Weighted clusters for a compass-type model on the stacked kagome lattice, K = (−1, −1, −1)

Spins 1/2 with Pauli matrices σ = (X, Y, Z) sit on the infinite stacked kagome lattice (identical layers directly above each other). Its 3D cell has three sites (A1 to A3), and A2(0,1,0) is A2 shifted by (0,1,0) cells. Each cell's nine bonds form three symmetry classes:
class 1, K₁ = −1: x-bonds A1–A2, A1–A3, A2–A3 (in a layer, making triangles)
class 2, K₂ = −1: y-bonds A1–A2(0,1,0), A1–A3(−1,1,0), A2–A3(−1,0,0) (in a layer, making triangles)
class 3, K₃ = −1: y-bonds A1–A1(0,0,1), A2–A2(0,0,1), A3–A3(0,0,1) (between layers, making chains)
H = Σ K σᵞᵢσᵞⱼ counts each bond once. Here γ is the bond's own axis. Bound the ground-state energy per site, e.

Bounds are rounded outwards (lower ones down, upper ones up). Gaps and percentages come from the printed numbers.

Let k₁, k₂, k₃ be the means of ⟨σᵞσᵞ⟩ over each class. Then e = −k₁ − k₂ − k₃. A site's half of its bonds splits by axis into anticommuting sums, with norms (1, 2) at A1. Their squares add, so e ≥ −√(1² + 2²) ≥ −2.2361.

Any state bounds e from above. These repeat a unit along the given cell vectors, perhaps with commuting or disjoint gates on top, so that interval arithmetic can evaluate them on the infinite lattice.
optimized unit | repeated by | e ≤
three unentangled spins | (1,0,0) (0,1,0) (0,0,1) | −2 + 10⁻⁶
three spins with 9 commuting gates exp(−iθSᶻSᶻ), one a bond, in local axes | (1,0,0) (0,1,0) (0,0,1) | −2.0711
one 15-site cluster | (1,0,1) (1,−1,−1) (0,1,−3) | −2.0712
one 15-site cluster joined by five 3-site gates | (1,0,1) (1,−1,−1) (0,1,−3) | −2.0712

For Anderson's cluster bound, spread one cell's total couplings, −3 for k₁, −3 for k₂ and −3 for k₃, over the matching terms in a cluster, to make an operator W. Averaged over its symmetry copies, ⟨W⟩ = 3e in the ground state, so e ≥ λ/3 for its lowest eigenvalue λ. The weights can be tuned, and other terms added with weights that cancel over equivalent places, since neither changes that average. These are five of 38 clusters tried with tuned weights, each the best trade-off of bound and simplicity in its size range, except IV, picked as a weaker contrast:
I, A1 with its six neighbours and one further site: A1, A2, A3, A2(0,1,0), A3(−1,1,0), A1(0,0,1), A1(0,0,−1), A2(−1,1,0)
II, a square with six of its 14 neighbours: A1, A2, A2(0,0,1), A1(0,0,1), A3, A3(0,0,1), A1(0,−1,0), A2(0,1,0), A1(0,−1,1), A2(0,1,1)
III, A1 with its six neighbours and four further sites: A1, A2, A3, A2(0,1,0), A3(−1,1,0), A1(0,0,1), A1(0,0,−1), A2(0,0,1), A2(0,0,−1), A3(0,0,1), A3(0,0,−1)
IV, a class-1 bond with seven of its nine neighbours and two further sites: A1, A2, A3, A1(0,−1,0), A2(0,1,0), A3(0,1,0), A3(0,−1,0), A1(0,0,1), A1(0,0,−1), A2(0,0,1), A2(0,0,−1)
V, a square with ten of its 14 neighbours: A1, A1(0,0,1), A2(0,1,1), A2(0,1,0), A3(−1,1,0), A3(−1,1,1), A3, A3(0,1,0), A3(0,0,1), A3(0,1,1), A2, A1(0,1,0), A2(0,0,1), A1(0,1,1)

The table has certified lower bounds on e, with the number of free weights in brackets. The gap is from a row's best bound to the best trial state's energy, relative to that energy's magnitude, 2.0712.
cluster | sites | bonds by class | equal weights | tuned weights | added pair terms | gap | seconds
I | 8 | 4+3+2 | −2.3700 | −2.1082 (5) | −2.1082 (33) | 1.8% | 0.5
II | 10 | 6+4+5 | −2.1503 | −2.0763 (3) | −2.0763 (12) | 0.25% | 0.8
III | 11 | 9+3+6 | −2.1946 | −2.0754 (5) | −2.0754 (27) | 0.20% | 2
IV | 11 | 7+2+4 | −2.1131 | −2.0945 (3) | −2.0945 (15) | 1.1% | 1
V | 14 | 12+6+7 | −2.1669 | −2.0732 (6) | −2.0731 (39) | 0.092% | 37
On V, tuned weights close 98% of the gap from −2.1669 and added pair terms 0.10%. The 10 sites of II beat the 11 of IV by 0.0182.

Number the sites of II from 1 to 10. Each row's terms share its weight evenly.
for | terms | equal weight | mean in a ground state of that W | tuned weight
k₁ | 1–2, 3–4 | −1 | 0.293 | −1.4
k₁ | 1–5, 2–5, 3–6, 4–6 | −2 | 0.367 | −1.6
k₂ | 1–8, 2–7, 3–9, 4–10 | −3 | 0.909 | −3
k₃ | 1–4, 2–3 | −1.2 | 0.845 | −3.6
k₃ | 5–6 | −0.6 | 0.806 | −0.6
k₃ | 7–9, 8–10 | −1.2 | 1.000 | 1.2
Equal weights let k₃ be 0.806 on 5–6 but 1.000 on the equivalent 7–9. Tuning gives these two terms the weights −0.60 and 0.60, and both means become 0.949 in a mixture of the tuned W's lowest states. With these rounded weights, interval Cholesky factorization proves W ≥ −6.2300, so e ≥ −2.0767. The table's −2.0763 comes from a separate certificate, with the weights tuned to seven decimals.

The best lower bound is the table's entry for V with added pair terms, whose certificate isn't printed. So −2.0731 ≤ e ≤ −2.0712. Diagonalizing 12 sites with periods (1,0,1) (1,−1,−1) (0,1,−2) gives an uncertified −2.0716.

Retuning cluster III, without added terms, at other values of K₃ gives these bounds, beside its uncertified means:
K₃ | e ≥ | k₁ | k₂ | k₃
−1.75 | −2.8007 | 0.11 | 0.98 | 0.98
−1.5 | −2.5567 | 0.12 | 0.97 | 0.97
−1.25 | −2.3145 | 0.14 | 0.97 | 0.96
−0.75 | −1.8418 | 0.22 | 0.93 | 0.92
−0.5 | −1.6189 | 0.30 | 0.89 | 0.86
0 | −1.2613 | 0.63 | 0.63 | 0.03
Used as a trial state at another K₃, the original ground state has energy e + (k₃)(K₃ + 1), which can't be below that row's bound. Since e ≤ −2.0712, K₃ = −0.75 gives k₃ ≥ (−1.8418 + 2.0712)/0.25 ≥ 0.917 and K₃ = −1.5 gives k₃ ≤ (−2.5567 + 2.0712)/(−0.5) ≤ 0.971.